The dipole moment μ_z of BeSe from density matrices under an energy cap

BeSe has a bond of 1.87 Å, with z pointing from Be to Se. Ĥ is the Coulomb Hamiltonian of 8 electrons (30 more are frozen) in 8 orbitals: 8σ² 9σ² 4π⁴ of Hartree–Fock (RHF) in cc-pVTZ, and the 4 virtual combinations closest to the ANO-RCC-MB space. Its rounded integrals define a finite-basis problem, not the continuum one. Energies are in mEh, with totals counted from E(RHF) = −2414.491 Eh. The Fock levels are 8σ −826 (76% on Se), 9σ −403 (79% on Se), 4π −321 (79% on Se), 10σ −38 (93% on Be), 5π 118 (79% on Be) and 11σ 417 (62% on Be). Percentages are uncertified weights of orbitals on atoms and, below, of vectors in excitations i → a of the RHF determinant (only the largest are listed).

ψ is the lowest of 492 ¹A₁ states (in C₂v), and A is the dipole moment μ_z, Σqz over all charges q, about the centre of nuclear charge (in D). Operators are projected on these states. Enclose ⟨A⟩ in ψ by semidefinite programs over the 352 elements of the one- and two-electron density matrices, given the electron number N, the spin S and an upper bound U on the energy. Bounds are rounded outwards. Widths are taken from the printed bounds; other table entries, intermediate steps and diagnostics use unrounded values.

The one-electron matrix of A has the rounded eigenvalues −4.26, −0.92 (×2), 0.95, 5.62, 8.26 (×2), 12.19, and the frozen electrons add −10.37. Filling the unrounded ones from either end with 4 pairs gives A₋ = −20.7 ≤ A ≤ A₊ = 58.4. Shell by shell, RHF gives −10.3740 (frozen electrons) + 2×0.1889 (8σ) + 2×0.4541 (9σ) + 4×0.7608 (4π) ≈ −6.045. Every state has ⟨O†O⟩ ≥ 0 for O ~ aa (D), a†a† (Q) and a†a (G), and ⟨O†O + OO†⟩ ≥ 0 for aaa (T1) and a†aa (T2). For O ~ a†a that keep its spin and spatial symmetry, the eigenstate ψ also obeys 8 Brillouin equations ⟨[Ĥ, O]⟩ = 0 (B) and, being the lowest, stability, ⟨[O†, [Ĥ, O]]⟩ ≥ 0 (St). So ⟨A⟩ lies between the extremes of A over all density matrices that pass these tests and have ⟨Ĥ⟩ ≤ U; no gap is needed. With U = −53.96, from full CI, verified dual solutions give these intervals, whose widths are in units of 1.90, the distance from RHF's −6.04 to the uncertified true −4.14:
conditions | largest block | seconds | energy ≥ | ⟨A⟩ | width
D and occupations ≤ 2 | 16 | 0.18 | −1567 | [−20.7, 33.8] | 29
DQ | 16 | 0.25 | −385 | [−10.6, 21.4] | 17
DQG | 24 | 0.57 | −59.9 | [−5.9, −1.3] | 2.4
DQG + B | 24 | 0.57 | −59.9 | [−4.8, −2.0] | 1.5
DQG + T1 + T2 | 160 | 12 | −54.30 | [−4.7, −3.5] | 0.63
DQG + T1 + T2 + B | 160 | 11 | −54.30 | [−4.34, −3.86] | 0.25

B removes 39% of the DQG width. It cannot raise the energy bound, since the relaxed set is closed under orbital rotations. T1 and T2 take the distance from that bound to U from 5.94 to 0.34, for which a square-root law predicts a width of 4.6×√(0.34/5.94) ≈ 1.1; it is 1.2. Keeping occupations between 0 and 2, DQG + B gives [−5.0, 0.9] without D, [−5.0, 1.0] without Q and [−5.9, 21.1] without G.

On states of this N and S, with the squares O†O sorted by O's spin, the DQG certificates read, with rounded multipliers, A + 5.9 ⪰ 0.177(U − Ĥ) + squares, whose mean in ψ includes 72% from singlet G, 11% from triplet G and 6.3% from singlet Q; and −1.3 − A ⪰ 0.208(U − Ĥ) + squares, whose mean in ψ includes 72% from singlet G, 7.6% from triplet G and 6.7% from triplet D. DQG's extreme one-electron density matrices (uncertified) differ most in:
element | of A | at the minimum | in ψ | at the maximum
9σ–10σ | 3.47 | −0.030 | 0.092 | 0.213
10σ | 10.44 | 0.038 | 0.050 | 0.224
9σ | 0.45 | 1.955 | 1.935 | 1.870
4π (one orbital) | 0.76 | 1.952 | 1.950 | 1.885
The minimum has |⟨[Ĥ, O]⟩| = 76 for the rotation of 4π into 5π, and a violated doublet T2 condition, led by a†(5π) a(4π) a(11σ). The maximum has |⟨[Ĥ, O]⟩| = 77 for the rotation of 9σ into 10σ, and a violated doublet T2 condition, led by a†(5π) a(5π) a(4π).

Looser caps give these intervals, beside the extremes over genuine states under the same cap:
cap U | all ¹A₁ states (uncertified) | DQG | DQG + B | DQG + B + St
none | – | [−20.7, 58.4] | [−10.2, 57.5] | [−6.5, 29.8]
0 (RHF) | [−10.0, 2.6] | [−10.1, 4.1] | [−6.3, 2.3] | [−6.2, 2.3]
−48.8 (CISD) | [−6.1, −2.1] | [−6.6, −0.4] | [−5.1, −1.3] | [−5.1, −1.3]
−53.96 (full CI) | [−4.23, −4.04] | [−5.9, −1.3] | [−4.8, −2.0] | [−4.8, −2.0]

Under the RHF cap, DQG + B gives a narrower interval than perfect knowledge of which density matrices belong to states would. With no cap, B and St leave 46% of DQG's interval, and B alone 86%. The RHF value, −6.045, is first excluded by DQG, and DQG + T1 + T2 + B proves that correlation in this space raises ⟨A⟩ by 1.70 to 2.19 D. ⟨A⟩ is negative, as DQG is the first to prove, so that the Se end is the negative one.